Completing the square for HeH₄⁵⁺ as a crossed bow tie

Nucleus 1 (charge 2) is at (0,0,0); nuclei 2,3 (charge 1) are at height z = 1.8, 0.75 from the z axis, at azimuths 0° and 180°; nuclei 4,5 (charge 1) are at height z = −1.8, 0.75 from the z axis, at azimuths 90° and 270°. They are held fixed. An electron in ℝ³, at distances r₁, …, r₅ from them, has H = −½Δ − 2/r₁ − 1/r₂ − 1/r₃ − 1/r₄ − 1/r₅ in atomic units. We bound its ground energy E from below by an inequality that holds point by point.

Bounds are rounded outwards (lower ones down, upper ones up). Gaps, and the percentages of them closed, come from the printed numbers.

For any real vector field F, ‖∇ψ + Fψ‖² ≥ 0 shows that E is at least the infimum of W = V + ½div F − ½|F|², V being H's potential. With unit vectors uᵢ pointing away from the nuclei, div uᵢ = 2/rᵢ. So F = 2u₁ + u₂ + u₃ + u₄ + u₅ cancels V exactly, but reaches |F| = 6 far away and proves only E ≥ −18.

The point group D₂d makes the sites within {2–5} equivalent. The distances are
site | to 1 | to 2 | to 3 | to 4 | to 5
1 | 0 | 1.95 | 1.95 | 1.95 | 1.95
2 | 1.95 | 0 | 1.5 | 3.75 | 3.75

Keep those cusps but let F = Σ fᵢuᵢ weaken with tᵢ = rᵢ/(rᵢ + 2). Then V + ½div F = Σ [(fᵢ − Zᵢ)/rᵢ + ½uᵢ·∇fᵢ], Zᵢ being the charges. Tuning the coefficients, and then searching among round ones nearby, gives
f₁ = 2 − t₁ + 4.9t₁² + 5t₁(t₂+t₃+t₄+t₅),
f₂ = 1 − 3.6t₂ − 5.1t₂² + 2.5t₂t₁ − 0.6t₂t₃,
and the others by symmetry. Far away every t is 1, so Σ fᵢ = 25.9 + 4×(−5.8) = 2.7 and W = −3.645. At some nearer points, in floating point, with W from the two rounded columns before it:
point | all tᵢ | all fᵢ | V + ½div F | ½F² | W
midway 2–3 | 0.47 0.27 0.27 0.65 0.65 | 6.99 −0.08 −0.08 −2.96 −2.96 | −2.997 | 0.717 | −3.714
midway 1–2 | 0.33 0.33 0.42 0.59 0.59 | 5.34 −0.54 −1.14 −2.58 −2.58 | −2.903 | 0.965 | −3.868
midway 2–4 | 0.21 0.48 0.52 0.48 0.52 | 4.11 −1.83 −2.12 −1.83 −2.12 | −2.117 | 2.045 | −4.162
2 beyond 2, seen from the centroid | 0.66 0.50 0.59 0.74 0.74 | 12.04 −1.42 −2.13 −3.56 −3.56 | −1.391 | 1.516 | −2.907
At a nucleus W stays finite, but can depend on the direction of approach: −4.18 at 1 and −3.65 ± 0.41 at 2. The lowest value that a search finds is −4.183, at nucleus 1. Points prove nothing between them, so interval arithmetic covers space, up to symmetry, with about 500000 boxes, and proves W ≥ −4.19 in all of them and beyond. Hence E ≥ −4.19.

W is concave in the coefficients, so tuning them is a convex problem. The proved floors below come from unrounded coefficients, tuned with a penalty on their size and a margin far away to spare boxes; the last column is the optimum without those, on sample points and uncertified. If ten million boxes give no proof, the penalty is raised, and the table counts only the last try. Gaps are measured from the top of −4.071 ≤ E ≤ −4.059, which 18 Sturmian shells give in 5.4 s.
terms in fᵢ | coefficients | E ≥ | gap/(−E) | boxes | time | optimum
tᵢ | 2 | −5.36 | 32% | 2000 | 1.0 s | −5.33
up to tᵢ² | 4 | −4.85 | 19% | 10000 | 1.1 s | −4.82
up to tᵢ⁴ | 8 | −4.32 | 6.4% | 100000 | 0.5 s | −4.20
up to tᵢ², tᵢtⱼ | 8 | −4.147 | 2.2% | 2000000 | 8.4 s | −4.144
up to tᵢ³, tᵢtⱼ | 10 | −4.143 | 2.1% | 4000000 | 25 s | −4.141
up to tᵢ⁴, tᵢtⱼ, tᵢ²tⱼ, tᵢtⱼ² | 20 | −4.077 | 0.44% | 8000000 | 50 s | −4.074

From the optimum −4.82, two more powers of tᵢ close 81% of the gap, and the products tᵢtⱼ instead close 89%. Leaving out one product and its symmetric partners lowers the optimum −4.144 to −4.227 for t₁t₂ (1.95 apart), −4.181 for t₂t₃ (1.5 apart) and −4.169 for t₂t₄ (3.75 apart).